A particle in a wavy disc with the harmonics 1 and 5

A hard wall follows (ρ cos t, ρ sin t), with ρ = 1 + 0.2 cos t + 0.05 cos 5t. Bound the lowest eigenvalue λ of the continuum −∇² inside.

Bounds, including those on the sums u and v, are rounded outwards (lower ones down, upper ones up). Percentages come from the printed bounds.

The area is 1.02125π, so Faber–Krahn gives λ ≥ 5.662. In polar coordinates, these two sums solve −∇²ψ = k²ψ exactly, for k = 2.34 and 2.45:

u = J₀(2.34r) + 0.45 J₁(2.34r) cos θ + 0.04 J₂(2.34r) cos 2θ + 0.04 J₃(2.34r) cos 3θ − 0.05 J₄(2.34r) cos 4θ + 3 J₅(2.34r) cos 5θ
v = J₀(2.45r) + 0.55 J₁(2.45r) cos θ + 0.02 J₂(2.45r) cos 2θ − 0.02 J₃(2.45r) cos 3θ − 0.12 J₄(2.45r) cos 4θ + 2.4 J₅(2.45r) cos 5θ

Along the part of the wall that symmetry doesn't repeat, with each term rounded to three decimals and left out if that gives zero:

t | r | u on the wall | v on the wall
0° | 1.250 | −0.234 + 0.165 + 0.019 + 0.012 − 0.006 + 0.116 = 0.072 | −0.281 + 0.173 + 0.010 − 0.006 − 0.017 + 0.113 = −0.008
15° | 1.206 | −0.194 + 0.175 + 0.017 + 0.008 − 0.003 + 0.026 = 0.029 | −0.244 + 0.189 + 0.008 − 0.004 − 0.008 + 0.025 = −0.034
30° | 1.130 | −0.117 + 0.179 + 0.009 + 0.002 − 0.065 = 0.008 | −0.172 + 0.200 + 0.005 + 0.006 − 0.063 = −0.024
45° | 1.106 | −0.091 + 0.151 − 0.007 + 0.004 − 0.048 = 0.009 | −0.147 + 0.171 + 0.004 + 0.012 − 0.047 = −0.007
60° | 1.125 | −0.112 + 0.104 − 0.009 − 0.010 + 0.002 + 0.037 = 0.012 | −0.167 + 0.117 − 0.005 + 0.005 + 0.006 + 0.036 = −0.008
75° | 1.100 | −0.085 + 0.056 − 0.016 − 0.007 − 0.002 + 0.064 = 0.010 | −0.140 + 0.063 − 0.008 + 0.004 − 0.006 + 0.063 = −0.024
90° | 1.000 | 0.034 − 0.017 − 0.003 = 0.014 | −0.023 − 0.009 − 0.008 = −0.040
105° | 0.900 | 0.163 − 0.066 − 0.013 + 0.004 − 0.001 − 0.026 = 0.061 | 0.108 − 0.079 − 0.007 − 0.002 − 0.003 − 0.026 = −0.009
120° | 0.875 | 0.197 − 0.129 − 0.007 + 0.005 + 0.001 − 0.012 = 0.055 | 0.142 − 0.155 − 0.004 − 0.003 + 0.003 − 0.012 = −0.029
135° | 0.894 | 0.171 − 0.181 + 0.004 + 0.002 + 0.018 = 0.014 | 0.116 − 0.217 − 0.002 + 0.006 + 0.018 = −0.079
150° | 0.870 | 0.203 − 0.224 + 0.007 + 0.001 + 0.020 = 0.007 | 0.149 − 0.269 + 0.004 + 0.003 + 0.020 = −0.093
165° | 0.794 | 0.306 − 0.253 + 0.011 − 0.003 − 0.001 − 0.004 = 0.056 | 0.256 − 0.308 + 0.006 + 0.002 − 0.002 − 0.004 = −0.050
180° | 0.750 | 0.366 − 0.261 + 0.012 − 0.004 − 0.001 − 0.011 = 0.101 | 0.318 − 0.320 + 0.006 + 0.002 − 0.003 − 0.011 = −0.008

A fine grid with a bound on the second derivative proves u ≥ 0.0042 and v ≤ −0.0068 on the whole wall. As v(0) = 1, a nodal domain of v lies inside, so λ ≤ 2.45² = 6.0025. If u were negative somewhere inside, that nodal domain would have the level 2.34², and so by Faber–Krahn an area of at least 1.056π. The area 1.02125π is too small. So u is positive, and by Barta λ ≥ 2.34² = 5.4756, which falls short of the first bound. Linear programs for the coefficients, which must leave a margin for the gaps in the grid, give:

highest order | lower | upper | gap/upper | time
0 | 3.7 | 10.3 | 64% | 0.1 s
1 | 5.08 | 6.32 | 20% | 0.2 s
2 | 5.15 | 6.28 | 18% | 0.2 s
4 | 5.23 | 6.16 | 15% | 0.3 s
7 | 5.66 | 5.82 | 2.7% | 0.4 s
11 | 5.706 | 5.771 | 1.1% | 0.7 s
17 | 5.728 | 5.749 | 0.37% | 1.0 s

The best lower bound, 5.728, beats Faber–Krahn by 1.2%.